Free energy of the three-state Potts antiferromagnet in a field on the stacked Lieb lattice

The infinite stacked Lieb lattice has sites A, B and C in each cell (x,y,z). The bonds are A–A(0,0,1), A–B, A–B(−1,0,0), A–C, A–C(0,−1,0), B–B(0,0,1), C–C(0,0,1) and their translates, where a bare letter means cell 0. Each site has a colour a, b or c. δᵢⱼ is 1 for equal colours, uᵢ is 1 for colour a, and both are otherwise 0. The Boltzmann weight has a factor (1/3)^δᵢⱼ for each bond and (2/3)^uᵢ for each site. Z sums these weights on a box of N sites with free boundaries. Bound p = lim (ln Z)/N, which is −βf per site.

Bounds are rounded outwards (lower ones down, upper ones up). Gaps and percentages come from the printed numbers.

Label sublattices by z mod 2, and give the states a, b, c independent probabilities (6/37, 1/148, 123/148) on A₀; (6/37, 123/148, 1/148) on A₁; (3/13, 29/39, 1/39) on B₀ and C₀; (3/13, 1/39, 29/39) on B₁ and C₁. By Gibbs–Bogoliubov, p is at least any state's entropy plus its mean log weight, here 0.5959 + 0.1584 ln(1/3) + 0.2079 ln(2/3), so p ≥ 0.3375.

Order the sites by z, then y, then x, then letter, and write the weight as a product of one factor W per site, which depends on that site and on a few earlier ones, its shield. Summing over the last site turns its W into a number R(shield), and so on backwards, so each site multiplies Z by between min R and max R. Moving a positive factor from some sites in one W to their translates in another leaves p unchanged, and can make R more even. Each site is numbered 0, and its shield 1, 2, … is the first k of its list, but always includes those before the semicolon, with which it interacts.
A: B(−1,0,0), C(0,−1,0), A(0,0,−1); C(0,0,−1), B(0,0,−1), C(1,−1,0), A(0,1,−1), A(1,0,−1)
B: A, B(0,0,−1); C(1,−1,0), A(1,0,−1), C(1,0,−1), B(1,0,−1), C(2,−1,0), A(1,1,−1)
C: A, C(0,0,−1); A(0,1,−1), B(0,1,−1), C(0,1,−1), B(−1,1,−1), C(−1,0,0), A(1,1,−1)
Shield states are listed up to exchanging b and c.

With nothing moved, only the sites that interact with site 0 matter.
A: W = (1/3)^(δ₀₁ + δ₀₂ + δ₀₃) · (2/3)^u₀, so R(aaa) = 2/81 + 2 = 164/81, R(aab) = R(aba) = R(baa) = 2/27 + 1/3 + 1 = 38/27, R(abb) = R(bab) = R(bba) = 2/9 + 1/9 + 1 = 4/3, R(abc) = R(bac) = R(bca) = 2/9 + 2×1/3 = 8/9, R(bbb) = 2/3 + 1/27 + 1 = 46/27, R(bbc) = R(bcb) = R(bcc) = 2/3 + 1/9 + 1/3 = 10/9.
B: W = (1/3)^(δ₀₁ + δ₀₂) · (2/3)^u₀, so R(aa) = 2/27 + 2 = 56/27, R(ab) = R(ba) = 2/9 + 1/3 + 1 = 14/9, R(bb) = 2/3 + 1/9 + 1 = 16/9, R(bc) = 2/3 + 2×1/3 = 4/3.
C: W = (1/3)^(δ₀₁ + δ₀₂) · (2/3)^u₀, so R(aa) = 2/27 + 2 = 56/27, R(ab) = R(ba) = 2/9 + 1/3 + 1 = 14/9, R(bb) = 2/3 + 1/9 + 1 = 16/9, R(bc) = 2/3 + 2×1/3 = 4/3.
Hence 8/9 × 4/3 × 4/3 ≤ e^(3p) ≤ 164/81 × 56/27 × 56/27, and 0.152 ≤ p ≤ 0.722.

At k = 2, move factors from 1 of A to 0 of B; 2 of A to 0 of C; 2 of B to 0 of B and 2 of C to 0 of C.
A: W = (1/3)^(δ₀₁ + δ₀₂ + δ₀₃) · (2/3)^u₀ · (9/10)^(u₁ + u₂), so R(aaa) = 41/25, R(aab) = 57/50, R(aba) = R(baa) = 19/15, R(abb) = R(bab) = 6/5, R(abc) = R(bac) = 1/5 + 2×3/10 = 4/5, R(bba) = 4/3, R(bbb) = 2/3 + 1/27 + 1 = 46/27, R(bbc) = R(bcb) = R(bcc) = 10/9, R(bca) = 8/9.
B: W = (1/3)^(δ₀₁ + δ₀₂) · (2/3)^u₀ · (10/9)^(2u₀ − u₂), so R(aa) = 0.082 + 2×0.900 = 1.882, R(ab) = 0.2743 + 0.3333 + 1 ≈ 1.608, R(ba) = 0.247 + 0.300 + 0.900 = 1.447, R(bb) = 0.823 + 0.111 + 1 = 1.934, R(bc) = 0.8230 + 2×0.3333 ≈ 1.490.
C: W = (1/3)^(δ₀₁ + δ₀₂) · (2/3)^u₀ · (10/9)^(2u₀ − u₂), so R(aa) = 0.082 + 2×0.900 = 1.882, R(ab) = 0.2743 + 0.3333 + 1 ≈ 1.608, R(ba) = 0.247 + 0.300 + 0.900 = 1.447, R(bb) = 0.823 + 0.111 + 1 = 1.934, R(bc) = 0.8230 + 2×0.3333 ≈ 1.490.
Hence, rounding outwards, 4/5 × 1.446 × 1.446 ≤ e^(3p) ≤ 46/27 × 1.935 × 1.935, and 0.171 ≤ p ≤ 0.618.

Next, arbitrary moved factors are optimized for each side separately, the lower one by a local search. The upper bound is then the Markov entropy decomposition, which replaces the entropy per site by that of a site given its shield. Gaps are relative to Δ = p − 0.1090, the gain over uniformly random states, which is 0.302 at the midpoint of the best bounds.
k | shield states | p ≥ | p ≤ | gap/Δ | time
2 | 24 | 0.222 | 0.608 | 128% | 0.09 s
3 | 42 | 0.266 | 0.547 | 93% | 0.1 s
4 | 123 | 0.301 | 0.490 | 63% | 0.1 s
5 | 366 | 0.328 | 0.461 | 44% | 0.3 s
6 | 1,095 | 0.359 | 0.455 | 32% | 0.7 s
7 | 3,282 | 0.365 | 0.453 | 29% | 3 s
8 | 9,843 | 0.372 | 0.450 | 26% | 14 s

Adding C(0,0,−1) for A, A(1,0,−1) for B and B(0,1,−1) for C at k = 4 divides the gap by 1.5, while adding A(0,1,−1) for A, C(2,−1,0) for B and C(−1,0,0) for C at k = 7 removes 8.3% of it. The table's lower bounds first beat the product state's at k = 6. The Bethe approximation, 0.4023, is not excluded by the bounds. At k = 5, the upper bound is 0.722 with nothing moved, 0.608 with one-site factors, 0.469 with pairs and 0.461 with triples, as with all factors.

The local distribution that attains the k = 8 upper bound has, uncertified, ⟨δᵢⱼ⟩ = 0.079 and ⟨uᵢ⟩ = 0.284, against 0.068 and 0.208 in the product state. With the weight (2/3)^(uᵢ) changed to w^(uᵢ), w = 1/3 gives p ≤ 0.282 and w = 4/3 gives p ≤ 0.676. As p is convex in ln w, with slope ⟨uᵢ⟩, chords to p ≥ 0.372 prove 0.12 ≤ ⟨uᵢ⟩ ≤ 0.44, averaged over sites.